Ground-state bootstrap of a ring of quartic oscillators with one diagonal

On the whole of ℝ⁴, with ħ = 1, H = 0.5p_x² + 0.25p_y² + 0.5p_z² + 0.5p_w² + V and
  V = 0.5(x² + y² + z² + w²) + 0.25(x⁴ + y⁴ + z⁴ + w⁴) + 3[(x − w)² + (x − z)² + (y − z)² + (z − w)²] + 0.1(x − y)⁴.
Bound the ground energy E₀ on both sides.

Bounds, including derived ones, are rounded outwards (lower ones down, upper ones up). Widths and growth factors come from the printed numbers, and keep two significant digits.

Expanded, V = 0.35x⁴ − 0.4x³y + 0.6x²y² − 0.4xy³ + 0.35y⁴ + 0.25z⁴ + 0.25w⁴ + 6.5x² − 6xz − 6xw + 3.5y² − 6yz + 9.5z² − 6zw + 6.5w². The ground state is invariant under (x, y, z, w) → (−x, −y, −z, −w). The partial derivatives of V are
  V_x = 1.4x³ − 1.2x²y + 1.2xy² − 0.4y³ + 13x − 6z − 6w
  V_y = −0.4x³ + 1.2x²y − 1.2xy² + 1.4y³ + 7y − 6z
  V_z = z³ − 6x − 6y + 19z − 6w
  V_w = w³ − 6x − 6z + 13w
Stationarity, ⟨[H, O]⟩ = 0, gives
  O = xp_x: ⟨p_x²⟩ = 1.4⟨x⁴⟩ − 1.2⟨x³y⟩ + 1.2⟨x²y²⟩ − 0.4⟨xy³⟩ + 13⟨x²⟩ − 6⟨xz⟩ − 6⟨xw⟩
  O = yp_y: ⟨p_y²⟩ = −0.8⟨x³y⟩ + 2.4⟨x²y²⟩ − 2.4⟨xy³⟩ + 2.8⟨y⁴⟩ + 14⟨y²⟩ − 12⟨yz⟩
  O = zp_z: ⟨p_z²⟩ = ⟨z⁴⟩ − 6⟨xz⟩ − 6⟨yz⟩ + 19⟨z²⟩ − 6⟨zw⟩
  O = wp_w: ⟨p_w²⟩ = ⟨w⁴⟩ − 6⟨xw⟩ − 6⟨zw⟩ + 13⟨w²⟩
  O = 0.5xp_y − yp_x: −0.2⟨x⁴⟩ − 0.8⟨x³y⟩ + 0.6⟨x²y²⟩ − 0.5⟨xy³⟩ + 0.4⟨y⁴⟩ − 9.5⟨xy⟩ − 3⟨xz⟩ + 6⟨yz⟩ + 6⟨yw⟩ = 0
  O = xp_z − zp_x: −1.4⟨x³z⟩ + 1.2⟨x²yz⟩ − 1.2⟨xy²z⟩ + ⟨xz³⟩ + 0.4⟨y³z⟩ − 6⟨x²⟩ − 6⟨xy⟩ + 6⟨xz⟩ − 6⟨xw⟩ + 6⟨z²⟩ + 6⟨zw⟩ = 0
So E₀ = ⟨ε⟩, with ε = 1.05x⁴ − 1.2x³y + 1.8x²y² − 1.2xy³ + 1.05y⁴ + 0.75z⁴ + 0.75w⁴ + 13x² − 12xz − 12xw + 7y² − 12yz + 19z² − 12zw + 13w².

Every state has ⟨O†O⟩ ≥ 0, and the ground state also has ⟨O†[H, O]⟩ ≥ 0, as O cannot lower its energy. For O = ∂_x + W, with a polynomial W, these are ⟨P⟩ ≥ 0 and ⟨N⟩ ≥ 0, where
  P = xV_x + W² − W_x, N = ½V_xx − 2WV_x + 0.5W_x² + 0.25W_y² + 0.5W_z² + 0.5W_w², and likewise in the other variables, with their own ⟨p²⟩ from above as the first term of P.

From below:
  O = ∂_x + 3.37x − 0.295y − 0.961z − 1.04w: P₁ = 1.4x⁴ − 1.2x³y + 1.2x²y² − 0.4xy³ + 24.3569x² − 1.9883xy − 12.47714xz − 13.0096xw + 0.087025y² + 0.56699yz + 0.6136yw + 0.923521z² + 1.99888zw + 1.0816w² − 3.37
  O = ∂_y − 0.295x + 3.45y − 1.13z − 0.274w: P₂ = −0.8x³y + 2.4x²y² − 2.4xy³ + 2.8y⁴ + 0.087025x² − 2.0355xy + 0.6667xz + 0.16166xw + 25.9025y² − 19.797yz − 1.8906yw + 1.2769z² + 0.61924zw + 0.075076w² − 3.45
  O = ∂_z − 0.961x − 1.13y + 4.09z − 0.963w: P₃ = z⁴ + 0.923521x² + 2.17186xy − 13.86098xz + 1.850886xw + 1.2769y² − 15.2434yz + 2.17638yw + 35.7281z² − 13.87734zw + 0.927369w² − 4.09
  O = ∂_w − 1.04x − 0.274y − 0.963z + 3.34w: P₄ = w⁴ + 1.0816x² + 0.56992xy + 2.00304xz − 12.9472xw + 0.075076y² + 0.527724yz − 1.83032yw + 0.927369z² − 12.43284zw + 24.1556w² − 3.34
  ε − 0.5P₁ − 0.25P₂ − 0.5P₃ − 0.5P₄ = 0.35x⁴ − 0.4x³y + 0.6x²y² − 0.4xy³ + 0.35y⁴ + 0.25z⁴ + 0.25w⁴ − 0.20276675x² + 0.132135xy + 0.000865xz + 0.012542xw − 0.1951255y² + 0.023593yz − 0.00718yw − 0.10872z² + 0.00084zw − 0.1010535w² + 6.2625
This is 6.195 plus a sum of squares, whose exact Gram matrix has size 11.
Hence E₀ ≥ 6.195.

Give weight 1 to x, y, z and w and weight 2 to each momentum. Both conditions, for all O up to a total weight, and stationarity, for products of two such O, form a semidefinite program in the moments. Its least and greatest ⟨H⟩ bound E₀, and its duals are checked exactly. The width between the bounds is relative to the zero-point energy, E₀ − min V ≈ 6.28.

constraints | free moments | lower | upper | width | seconds
⟨V⟩ with position moments only | 45 | 0 | none | — | 0.04
weight 2, without ⟨O†[H, O]⟩ ≥ 0 | 39 | 6.209 | none | — | 0.05
weight 2 (19 operators) | 39 | 6.209 | 6.376 | 0.027 | 0.09
weight 3 (55 operators) | 143 | 6.284411 | 6.2859 | 2.4×10⁻⁴ | 2

Trial states give E₀ ≤ 6.793 (Hartree product) and E₀ ≤ 6.284455 (15 oscillator states a variable). The bootstrap's upper bound passes the first at weight 2.

With constraints left out at weight 3, each bound's distance from the opposite end of the best interval, [6.284411, 6.284455], grows by the factor in brackets:

restriction | lower | upper
momenta appear in no product | 6.28405 (×9.2) | 6.331 (×31)
no O above weight 2 mixes three variables | 6.284406 (×1.1) | 6.2859 (×1.0)
⟨O†O⟩ only to weight 2 | 6.212 (×1600) | 6.376 (×62)
no O of weight 3 acts on y | 6.268 (×370) | 6.295 (×7.1)
no O of weight 3 acts on w | 6.2747 (×220) | 6.2896 (×3.5)

The same constraints bound other means. The further columns are uncertified.

mean of | certified at weight 3 | a loose optimum at weight 2, without ⟨O†[H, O]⟩ ≥ 0 | Hartree product state
x² | [0.19155, 0.19205] | 0.2055 | 0.14
y² | [0.16558, 0.16605] | 0.18 | 0.13
z² | [0.17075, 0.17116] | 0.18 | 0.11
w² | [0.19336, 0.19384] | 0.21 | 0.14
xy | [0.04439, 0.04482] | 0.052 | 0 within 10⁻⁴
zw | [0.07324, 0.07367] | 0.085 | 0 within 10⁻⁴
yw | [0.04304, 0.04345] | 0.052 | 0 within 10⁻⁴
x⁴ | [0.1085, 0.1104] | 0.04674 | 0.054
p_x² | [1.72845, 1.72929] | 1.69 | 1.85

The loose optimum has ⟨x⁴⟩/⟨x²⟩² = 1.11, while the true ratio is in [2.941, 3.009]. O = 0.41x + y + 0.43z + 0.41w − 0.01x³ has zero mean, ⟨O[H, O]⟩ ≤ 0.5083 and ⟨O²⟩ ≥ 0.4647, so E₁ − E₀ ≤ 1.094 (diagonalization gives 1.089). The harmonic approximation min V + ½Σω, with min V ≈ 0 and ω ≈ 0.89, 2.15, 4.36, 4.91, gives 6.155, which is provably too low.